NH₃⁹⁺ as a tall trigonal pyramid: a lower bound from the local energy of a combination of Slater functions

An electron moves around these fixed nuclei, with positions (x, y, z) in bohr:
  1: charge 7 at (0, 0, 0.003)
  2: charge 1 at (0.185, 0, −0.397)
  3: charge 1 at (−0.092, 0.16, −0.397)
  4: charge 1 at (−0.092, −0.16, −0.397)
E is the ground-state energy. In atomic units, without the constant repulsion between the nuclei, H = −∇²/2 + V, where V is the sum over the nuclei of −(charge)/(distance from the nucleus). Write Δ for ∇².
A variational calculation with many Gaussians gives E ≈ −31.426 (computed). The task is to prove a lower bound without a basis set.

Terms that are alike share a coefficient, and are written as sums:
  Σ is over all the nuclei
  Σ_B is over nuclei 2, 3 and 4
  Σ_K is over the pairs (2, 3), (2, 4) and (3, 4), 0.32 apart
  Σ_L is over the pairs (1, 2), (1, 3) and (1, 4), 0.44 apart
  Σ_T is over the triple (2, 3, 4)
  Σ_U is over the triples (1, 2, 3), (1, 2, 4) and (1, 3, 4)
Inside a sum, a, b and d are the electron's distances from the first, second and third nucleus. So |∇a| = 1 and Δa = 2/a, and c = ∇a·∇b is the cosine of the angle between the directions to the two nuclei. Also r² = x² + y² + z².

For a positive function P, which may have cusps but no kink across a surface, the local energy of φ = P is
  W = Hφ/φ = V − ΔP/(2P).
For any state ψ, integration by parts gives ⟨ψ|H − W|ψ⟩ = ∫|∇ψ − ψ∇φ/φ|²/2 ≥ 0, so E ≥ inf W (Barta's inequality). If P is a linear combination of fixed functions, W ≥ a given bound is one linear constraint on the coefficients for each point, so the best bound comes from linear programs, and needs no integrals. Only a few constraints are active. Adding a multiple of f to P changes W at the rate ((V − W)f − Δf/2)/P. The sum of these rates, weighted by the active constraints' Lagrange multipliers, is the rate at which the best bound starts to change, so it gives the coefficient's sign. The exception is an f that outgrows P far away, as a negative coefficient would then make P negative. Limits are for ε → 0⁺. Where W diverges, the constraint is that its leading coefficient is not negative, and the rates are those of that coefficient. The rates use the printed coefficients. Multipliers and optimized values are only computed. The multipliers add up to 1, apart from those where W diverges, and negligible ones are left out. “Proved” means that P > 0 and W ≥ the bound were verified for all configurations by interval arithmetic on boxes, with 1/r as a coordinate far away, and with each pole bounded through its coefficient. Proved bounds are rounded down, and the gaps and their percentages come from the bounds and E as printed.

Far away, W tends to −k²/2 if P falls off as exp(−kr), so the bound can only approach E if k ≤ √(−2E) ≈ 7.93. Start with equal orbitals on all the nuclei, P = Σ(exp(−7.6a)). At a nucleus, W has a pole with coefficient 7.6/P minus the charge. For one nucleus of each kind:
  nucleus 1: P ≈ 1.105, coefficient −0.122
  nucleus 2: P ≈ 1.211, coefficient 5.276
A negative pole leaves W unbounded below, so this gives no bound.

Each new term comes from a scan of simple ones, with exponents and constants sized from the variational calculation. Every candidate in turn is added, with all the coefficients roughly optimized, and is set aside if that fails or makes them very large. One of the rest is picked by how close its bound comes to the computed E, with a penalty for a long formula. The other candidates shown are sampled afterwards, favouring those that gain, but leaving out any that beat it or nearly tie. Pairs of the candidates shown are tried too, though some may be skipped. A pair is kept only if it looks clearly better than those tried that include the term picked and have no tiny coefficient. The search also tries dropping a term that it added earlier. These tries are reported only when they are adopted.

Round 1. About 80 candidates are tried for a term βf, including these:
  f = Σ_K(exp(−7.6b)/(0.5 + a) + exp(−7.6a)/(0.5 + b)), Δf = Σ_K((−15.2/(a(0.5 + b)) + 57.76/(0.5 + b) − 2/(b(0.5 + b)²) + 15.2c/(0.5 + b)² + 2/(0.5 + b)³) exp(−7.6a) + (−15.2/(b(0.5 + a)) + 57.76/(0.5 + a) − 2/(a(0.5 + a)²) + 15.2c/(0.5 + a)² + 2/(0.5 + a)³) exp(−7.6b)).
  f = Σ_K(b exp(−7.6a) + a exp(−7.6b)), Δf = Σ_K((2/b − 15.2b/a + 57.76b − 15.2c) exp(−7.6a) + (2/a − 15.2a/b + 57.76a − 15.2c) exp(−7.6b)). It outgrows P far away, so β ≥ 0.
  f = Σ_L(exp(−7.6a)/(0.5 + b)), Δf = Σ_L((−15.2/(a(0.5 + b)) + 57.76/(0.5 + b) − 2/(b(0.5 + b)²) + 15.2c/(0.5 + b)² + 2/(0.5 + b)³) exp(−7.6a)).
  f = Σ_L(exp(−7.6a)/(0.2 + b)), Δf = Σ_L((−15.2/(a(0.2 + b)) + 57.76/(0.2 + b) − 2/(b(0.2 + b)²) + 15.2c/(0.2 + b)² + 2/(0.2 + b)³) exp(−7.6a)).
  f = Σ_B(exp(−7.6a)/(0.5 + a)), Δf = Σ_B((−15.2/(a(0.5 + a)) + 57.76/(0.5 + a) − 2/(a(0.5 + a)²) + 15.2/(0.5 + a)² + 2/(0.5 + a)³) exp(−7.6a)).
With all the coefficients optimized again:
  f | best β | bound
  Σ_K(exp(−7.6b)/(0.5 + a) + exp(−7.6a)/(0.5 + b)) | −0.22 | −42
  Σ_K(b exp(−7.6a) + a exp(−7.6b)) | no bound
  Σ_L(exp(−7.6a)/(0.5 + b)) | 1.3 | −36
  Σ_L(exp(−7.6a)/(0.2 + b)) | 0.44 | −37
  Σ_B(exp(−7.6a)/(0.5 + a)) | −0.38 | −41
Keep Σ_L(exp(−7.6a)/(0.5 + b)), so that P = Σ(exp(−7.6a)) + β Σ_L(exp(−7.6a)/(0.5 + b)).
With β = 1, E ≥ −36 is proved, which leaves a gap of 4.6 to the computed E.
At the optimum, the active constraint is:
  (1) (−0.35, 0, −0.05), 0.35 from nucleus 1: multiplier 1

Round 2. About 80 candidates are tried for a term γf, including these:
  f = Σ_B(a exp(−7.6a)), Δf = Σ_B((2/a − 30.4 + 57.76a) exp(−7.6a)). It outgrows P far away, so γ ≥ 0.
  f = Σ_U((a + b + d) exp(−2.6a − 2.6b − 2.6d)).
  f = Σ_L(b exp(−7.6a)), Δf = Σ_L((2/b − 15.2b/a + 57.76b − 15.2c) exp(−7.6a)). It outgrows P far away, so γ ≥ 0.
  f = Σ_B(exp(−10a)), Δf = Σ_B((100 − 20/a) exp(−10a)).
  f = Σ_L(exp(−10a − 10b)), Δf = Σ_L((−20/a − 20/b + 200 + 200c) exp(−10a − 10b)).
  f = Σ_K(exp(−3.8a − 3.8b)/(a + b)), Δf = Σ_K((−7.6/(a(a + b)) − 7.6/(b(a + b)) + 28.88(1 + c)/(a + b) − 2/(a(a + b)²) − 2/(b(a + b)²) + 15.2(1 + c)/(a + b)² + 4(1 + c)/(a + b)³) exp(−3.8a − 3.8b)).
  f = Σ_B(exp(−7.6a)/(0.5 + a)).
With all the coefficients optimized again:
  f | rate at (1) | best γ | bound
  Σ_B(a exp(−7.6a)) | 0.84 | 0.72 | −35.7
  Σ_U((a + b + d) exp(−2.6a − 2.6b − 2.6d)) | 4.3 | 0.20 | −35.5
  Σ_L(b exp(−7.6a)) | 2.2 | 1.1 | −35.5
  Σ_B(exp(−10a)) | −1.2 | −0.72 | −35.1
  Σ_L(exp(−10a − 10b)) | −0.16 | −3.9 | −35.6
  Σ_K(exp(−3.8a − 3.8b)/(a + b)) | −2.5 | −0.10 | −35.7
  Σ_B(exp(−7.6a)/(0.5 + a)) | −1.9 | −0.38 | −35.0
Keep Σ_B(exp(−7.6a)/(0.5 + a)), so that P = Σ(exp(−7.6a)) + β Σ_L(exp(−7.6a)/(0.5 + b)) + γ Σ_B(exp(−7.6a)/(0.5 + a)).
With γ = −0.37 and β = 0.4, E ≥ −35 is proved, which leaves a gap of 3.6.
At the optimum, the active constraints are:
  (1) (−0.27, 0, −0.03), 0.27 from nucleus 1: multiplier 1
  (2) (ε − 0.092, 0.16, −0.397), on nucleus 3: the coefficient of 1/ε in W, multiplier 0.11

Round 3. About 80 candidates are tried for a term δf, including these:
  f = Σ_L((a + b) exp(−3.8a − 3.8b)), Δf = Σ_L((2/a − 7.6(a + b)/a + 2/b − 7.6(a + b)/b − 15.2(1 + c) + 28.88(1 + c)(a + b)) exp(−3.8a − 3.8b)). It outgrows P far away, so δ ≥ 0.
  f = Σ_B(a exp(−10a)), Δf = Σ_B((2/a − 40 + 100a) exp(−10a)).
  f = Σ_L(a exp(−7.6b)), Δf = Σ_L((2/a − 15.2a/b + 57.76a − 15.2c) exp(−7.6b)). It outgrows P far away, so δ ≥ 0.
  f = Σ_L(exp(−6.08a − 1.52b)), Δf = Σ_L((−12.16/a − 3.04/b + 2.3104(17 + 8c)) exp(−6.08a − 1.52b)).
  f = Σ_L((a² − b²) exp(−10a)), Δf = Σ_L((−60a + 20b²/a + 100a² − 100b² + 40bc) exp(−10a)).
With all the coefficients optimized again:
  f | rates at (1), (2) | weighted sum | best δ | bound
  Σ_L((a + b) exp(−3.8a − 3.8b)) | 4.3, −0.17 | 4.3 | 0.23 | −34.4
  Σ_B(a exp(−10a)) | −0.30, −2.3 | −0.55 | −1.7 | −33.5
  Σ_L(a exp(−7.6b)) | −0.87, 6.0 | −0.21 | no gain (meaning under about 1% of what is left to gain)
  Σ_L(exp(−6.08a − 1.52b)) | 4.2, −0.18 | 4.2 | 0.20 | −34.2
  Σ_L((a² − b²) exp(−10a)) | 1.6, −0.012 | 1.6 | 0.092 | −34.8
Keep Σ_B(a exp(−10a)), so that P = Σ(exp(−7.6a)) + β Σ_L(exp(−7.6a)/(0.5 + b)) + γ Σ_B(exp(−7.6a)/(0.5 + a)) + δ Σ_B(a exp(−10a)).
With δ = −1.75, γ = −0.48 and β = 0.2, E ≥ −33.6 is proved, which leaves a gap of 2.2.
At the optimum, the active constraints are:
  (1) (−0.25, 0, −0.05), 0.26 from nucleus 1: multiplier 0.77
  (2) (0, 0, −0.28), 0.22 from nuclei 2, 3 and 4: multiplier 0.23
  (3) (ε − 0.092, 0.16, −0.397), on nucleus 3: the coefficient of 1/ε in W, multiplier 0.074

Round 4. So far k = 7.6. Try other values in P = Σ(exp(−ka)) + β Σ_L(exp(−ka)/(0.5 + b)) + γ Σ_B(exp(−ka)/(0.5 + a)) + δ Σ_B(a exp(−10a)), optimizing the coefficients for each:
  k = 5.7: no bound
  k = 6.3: no bound
  k = 6.8: set aside (meaning that the optimization failed, or made a coefficient far larger)
  k = 7.4: −32.85
  k = 7.6: −33.52
  k = 7.9: −34.87
Keep k = 7.4, so that P = Σ(exp(−7.4a)) + β Σ_L(exp(−7.4a)/(0.5 + b)) + γ Σ_B(exp(−7.4a)/(0.5 + a)) + δ Σ_B(a exp(−10a)).
With δ = −1.8, γ = −0.476 and β = 0.21, E ≥ −32.87 is proved, which leaves a gap of 1.4.
At the optimum, the active constraints are:
  (1) (−0.22, 0, −0.05), 0.23 from nucleus 1: multiplier 0.93
  (2) (−0.06, 0.1, −0.31), 0.11 from nucleus 3: multiplier 0.07

Round 5. About 70 candidates are tried for a term ηf, including these:
  f = exp(−10√(0.1 + r²)), Δf = (100r²/(0.1 + r²) + 10r²/((0.1 + r²)√(0.1 + r²)) − 30/√(0.1 + r²)) exp(−10√(0.1 + r²)).
  f = Σ_B(a² exp(−20a)), Δf = Σ_B((6 − 120a + 400a²) exp(−20a)).
  f = Σ_K((a − b)² exp(−3.7a − 3.7b)), Δf = Σ_K((4(a − b)/a − 7.4(a − b)²/a − 4(a − b)/b − 7.4(a − b)²/b + 4(1 − c) + 27.38(1 + c)(a − b)²) exp(−3.7a − 3.7b)).
  f = exp(−7.4√(0.03 + r²)), Δf = (54.76r²/(0.03 + r²) + 7.4r²/((0.03 + r²)√(0.03 + r²)) − 22.2/√(0.03 + r²)) exp(−7.4√(0.03 + r²)).
With all the coefficients optimized again:
  f | rates at (1), (2) | weighted sum | best η | bound
  exp(−10√(0.1 + r²)) | 0.75, −0.16 | 0.69 | 0.68 | −32.43
  Σ_B(a² exp(−20a)) | −0.024, 0.48 | 0.011 | no gain
  Σ_K((a − b)² exp(−3.7a − 3.7b)) | −0.18, −0.19 | −0.18 | no gain
  exp(−7.4√(0.03 + r²)) | 3.1, −1.1 | 2.8 | 0.17 | −32.44
Keep exp(−10√(0.1 + r²)), so that P = Σ(exp(−7.4a)) + β Σ_L(exp(−7.4a)/(0.5 + b)) + γ Σ_B(exp(−7.4a)/(0.5 + a)) + δ Σ_B(a exp(−10a)) + η exp(−10√(0.1 + r²)).
With η = 0.7, δ = −1.7, γ = −0.477 and β = 0.21, E ≥ −32.45 is proved, which leaves a gap of 1.0.

Round 6. About 70 candidates are tried for a term ζf, including these:
  f = Σ_K(exp(−3.7a − 3.7b)/(a + b)), Δf = Σ_K((−7.4/(a(a + b)) − 7.4/(b(a + b)) + 27.38(1 + c)/(a + b) − 2/(a(a + b)²) − 2/(b(a + b)²) + 14.8(1 + c)/(a + b)² + 4(1 + c)/(a + b)³) exp(−3.7a − 3.7b)).
  f = Σ_L(exp(−5a − 5b)), Δf = Σ_L((−10/a − 10/b + 50 + 50c) exp(−5a − 5b)).
  f = Σ_L(ab exp(−10a − 10b)), Δf = Σ_L((2a/b + 2b/a − 20a(2 + c) − 20b(2 + c) + 2c + 200ab(1 + c)) exp(−10a − 10b)).
  f = Σ_K((a − b)² exp(−3.7a − 3.7b)).
  f = Σ_T(abd exp(−2.5a − 2.5b − 2.5d)).
  f = Σ_T((a + b + d) exp(−2.5a − 2.5b − 2.5d)).
With all the coefficients optimized again:
  f | best ζ | bound
  Σ_K(exp(−3.7a − 3.7b)/(a + b)) | 0.0042 | −32.41
  Σ_L(exp(−5a − 5b)) | 0.075 | −32.30
  Σ_L(ab exp(−10a − 10b)) | 9.4 | −32.24
  Σ_K((a − b)² exp(−3.7a − 3.7b)) | −0.13 | −32.39
  Σ_T(abd exp(−2.5a − 2.5b − 2.5d)) | no gain
  Σ_T((a + b + d) exp(−2.5a − 2.5b − 2.5d)) | no gain
Keep Σ_L(ab exp(−10a − 10b)), so that P = Σ(exp(−7.4a)) + β Σ_L(exp(−7.4a)/(0.5 + b)) + γ Σ_B(exp(−7.4a)/(0.5 + a)) + δ Σ_B(a exp(−10a)) + η exp(−10√(0.1 + r²)) + ζ Σ_L(ab exp(−10a − 10b)).
With ζ = 10, η = 0.74, δ = −1.9, γ = −0.47 and β = 0.14, E ≥ −32.26 is proved, which leaves a gap of 0.83.

In all, P = Σ(exp(−7.4a)) + 0.14 Σ_L(exp(−7.4a)/(0.5 + b)) − 0.47 Σ_B(exp(−7.4a)/(0.5 + a)) − 1.9 Σ_B(a exp(−10a)) + 0.74 exp(−10√(0.1 + r²)) + 10 Σ_L(ab exp(−10a − 10b))
gives E ≥ −32.26. The gap is 2.7% of the binding energy, −E.